Three charges in a plane: a lower bound from the local energy, built term by term

Particles 1 and 2 move in the xy plane with masses 1 and 10 and charges −1 and −1, around a fixed particle 3 of charge 2. The distances of 1 and 2 from 3 are a and b, and from each other u. Throughout, ∇² stands for Σ∇ᵢ²/mᵢ and ∇f·∇g for Σ∇ᵢf·∇ᵢg/mᵢ, summed over the moving particles. E is the ground-state energy. In units with ħ = 1, in which the Coulomb energy of unit charges at unit distance is 1,
  H = −∇²/2 + V, with V = −2/a − 2/b + 1/u.
A large variational calculation gives E ≈ −82.0613 (computed), and the continuum starts at −80. The task is to prove a lower bound without a basis set.

The configurations are |a − b| ≤ u ≤ a + b. The cosines of the triangle's angles at 1, 2 and 3 are c₁ = (a² + u² − b²)/(2au), c₂ = (b² + u² − a²)/(2bu) and c = (a² + b² − u²)/(2ab). The lowest state is unique and has no nodes, so it is a function of a, b and u. With Δ = ∇²,
  |∇a|² = 1, |∇b|² = 1/10, |∇u|² = 11/10, ∇a·∇b = 0, ∇a·∇u = c₁, ∇b·∇u = c₂/10, Δa = 1/a, Δb = 1/(10b), Δu = 11/(10u).

The local energy of φ = exp(−S) is
  W = Hφ/φ = V + ΔS/2 − |∇S|²/2.
For any state ψ of this form, integration by parts gives ⟨ψ|H − W|ψ⟩ = ∫|∇ψ − ψ∇φ/φ|²/2 ≥ 0, so E ≥ inf W (Barta's inequality). Here S must be finite inside the region. It may have cusps, but no kink across a surface, which would add a delta function to W. W is concave in the coefficients of S, so optimizing them is a convex problem with one constraint for each configuration, and only a few constraints are active. Adding a multiple of f to S changes W at the rate Δf/2 − ∇S·∇f. It can raise the best bound by at most its coefficient times the sum of these rates, weighted by the active constraints' Lagrange multipliers. Limits are for ε → 0⁺. Where W diverges, the constraint is that its leading coefficient is not negative, and the rates are those of that coefficient. The rates use the printed coefficients. Multipliers and optimized values are only computed. The multipliers add up to 1, apart from those where W diverges, and negligible ones are left out. “Proved” means that W ≥ the bound, with its denominators cleared, was verified rigorously for all configurations by Bernstein subdivision. Proved bounds are rounded down, and the gaps and their percentages come from the bounds and E as printed.

Start with S = αa + βb + γu, for which
  W = (α − 4)/(2a) + (β − 40)/(20b) + (11γ + 20)/(20u) − α²/2 − β²/20 − 11γ²/20 − αγc₁ − βγc₂/10.
With γ = 0, β = 40 and α = 4, E ≥ −88 is proved, which leaves a gap of 5.9 to the computed E.
At the optimum, the active constraints are:
  (1) a = 1/ε + 0.1, b = 0.1, u = 1/ε (particle 1 far away, in line on the same side of 3): W → −α²/2 − αγ − β²/20 + βγ/10 − 11γ²/20 + β/2 − 20, multiplier 1
  (2) a = 0.1 + ε, b = ε, u = 0.1 (particle 2 at 3, in line on the same side of 3): εW → β/20 − 2, multiplier 70
  (3) a = ε, b = 0.1 + ε, u = 0.1 (particle 1 at 3, in line on the same side of 3): εW → α/2 − 2, multiplier 8
Constraint (1) lies on a = 1/ε + ℓ, b = ℓ, u = 1/ε for some ℓ, where
  W → (β − 40)/(20ℓ) − (α + γ)²/2 − (β − γ)²/20.

Each new term comes from a scan of simple ones, with constants sized from the variational wave function. Every candidate in turn is added, with all the coefficients roughly optimized, and one is picked by how much of the gap it closes, with a penalty for a long Δf. The other candidates shown are sampled afterwards, favouring those that gain, but leaving out any that beat it or nearly tie. Pairs of the candidates shown are tried too, though some may be skipped. A pair is kept only if it looks clearly better than those tried that include the term picked and have no tiny coefficient. The search also tries dropping a term that it added earlier, or changing any constant in it. These tries are reported only when they are adopted.

Round 1. About 190 candidates are tried for a term δf, including these:
  f = u², Δf = 22/5. It makes ε²W → −11δ²/5 at a = 0.1, b = 1/ε + 0.1, u = 1/ε, so δ = 0.
  f = u/(2 + a + b), Δf = 11/(10u(2 + a + b)) − (10c₁ + c₂)/(5(2 + a + b)²) − u/(a(2 + a + b)²) − u/(10b(2 + a + b)²) + 11u/(5(2 + a + b)³).
  f = ab/(a + b), Δf = (a − b)(a³ − 10b³)/(10ab(a + b)³).
  f = a²/(b + u), Δf = 4/(b + u) − a²/(10b(b + u)²) − 11a²/(10u(b + u)²) − 4ac₁/(b + u)² + 2a²(6 + c₂)/(5(b + u)³).
With all the coefficients optimized again:
  f | rates at (1), (2), (3) | weighted sum | best δ | bound
  u/(2 + a + b) | 0, −0.0011, −0.011 | −0.17 | no gain (meaning under about 1% of what is left to gain)
  ab/(a + b) | −3.5, 0.05, 0.5 | 4 | 1.5 | −85.1
  a²/(b + u) | −4.5, −0.05, 0 | −8 | −0.74 | −85.2
Keep ab/(a + b), so that S = αa + βb + γu + δab/(a + b).
With δ = 1.5, γ = 0, β = 38.5 and α = 3.2, E ≥ −85.2 is proved, which leaves a gap of 3.1.
At the optimum, the active constraints are:
  (1) a = 1/ε² + 1/ε, b = 1/ε, u = 1/ε² (both far away, in line on the same side of 3): W → −α²/2 − αγ − β²/20 + βγ/10 − βδ/10 − 11γ²/20 + γδ/10 − δ²/20, multiplier 0.73
  (2) a = 1/ε², b = 1/ε, u = 1/ε² + 1/ε (both far away, in line on opposite sides of 3): W → −α²/2 − αγ − β²/20 − βγ/10 − βδ/10 − 11γ²/20 − γδ/10 − δ²/20, multiplier 0.27
  (3) a = 0.1 + ε, b = ε, u = 0.1 (particle 2 at 3, in line on the same side of 3): εW → β/20 + δ/20 − 2, multiplier 75
  (4) a = 0.6ε, b = ε, u = 1.6ε (both at 3, in line on opposite sides of 3): εW → 5α/6 + β/20 + 11γ/32 + 1223δ/15360 − 113/24, multiplier 4.2

Round 2. About 180 candidates are tried for a term ηf, including these:
  f = u(a − b)/(0.5 + a + b).
  f = ln(0.2 + a), Δf = 5/(a(1 + 5a)²).
  f = u²/(0.5 + a + b)², Δf = 22/(5(0.5 + a + b)²) − 2u²/(a(0.5 + a + b)³) − u²/(5b(0.5 + a + b)³) − 4u(10c₁ + c₂)/(5(0.5 + a + b)³) + 33u²/(5(0.5 + a + b)⁴).
  f = u²/(2 + a + b)², Δf = 22/(5(2 + a + b)²) − 2u²/(a(2 + a + b)³) − u²/(5b(2 + a + b)³) − 4u(10c₁ + c₂)/(5(2 + a + b)³) + 33u²/(5(2 + a + b)⁴).
Two more from the sample are left out, because their weighted sums of rates are unreliable.
With all the coefficients optimized again:
  f | rates at (1), (2), (3), (4) | weighted sum | best η | bound
  u(a − b)/(0.5 + a + b) | 8.8, 0.8, −0.0097, 0 | 5.9 | no gain
  ln(0.2 + a) | 0, 0, 0, 4.2 | 18 | 0.17 | −83.5
  u²/(0.5 + a + b)² | 0, 0, −0.0046, 0 | −0.35 | no gain
  u²/(2 + a + b)² | 0, 0, −0.00011, 0 | −0.0083 | no gain
Keep ln(0.2 + a), so that S = αa + βb + γu + δab/(a + b) + η ln(0.2 + a).
With η = 0.17, δ = 1.8, γ = −0.03, β = 38.3 and α = 2.45, E ≥ −83.49 is proved, which leaves a gap of 1.4.

So far, S = 2.45a + 38.3b − 0.03u + 1.8ab/(a + b) + 0.17 ln(0.2 + a)
gives E ≥ −83.49. The gap is 24% of the first one, and 69% of the binding energy.

The search went further. Those steps are left out, as each gained little or was not proved, but they did lead to a better bound. The best one proved is E ≥ −83.36, which leaves a gap of 1.3, and comes from
  S = 2.35a + 38.03b − 0.04u + 2ab/(a + b) + 0.2 ln(0.2 + a) + 0.004 ln(0.001 + b²).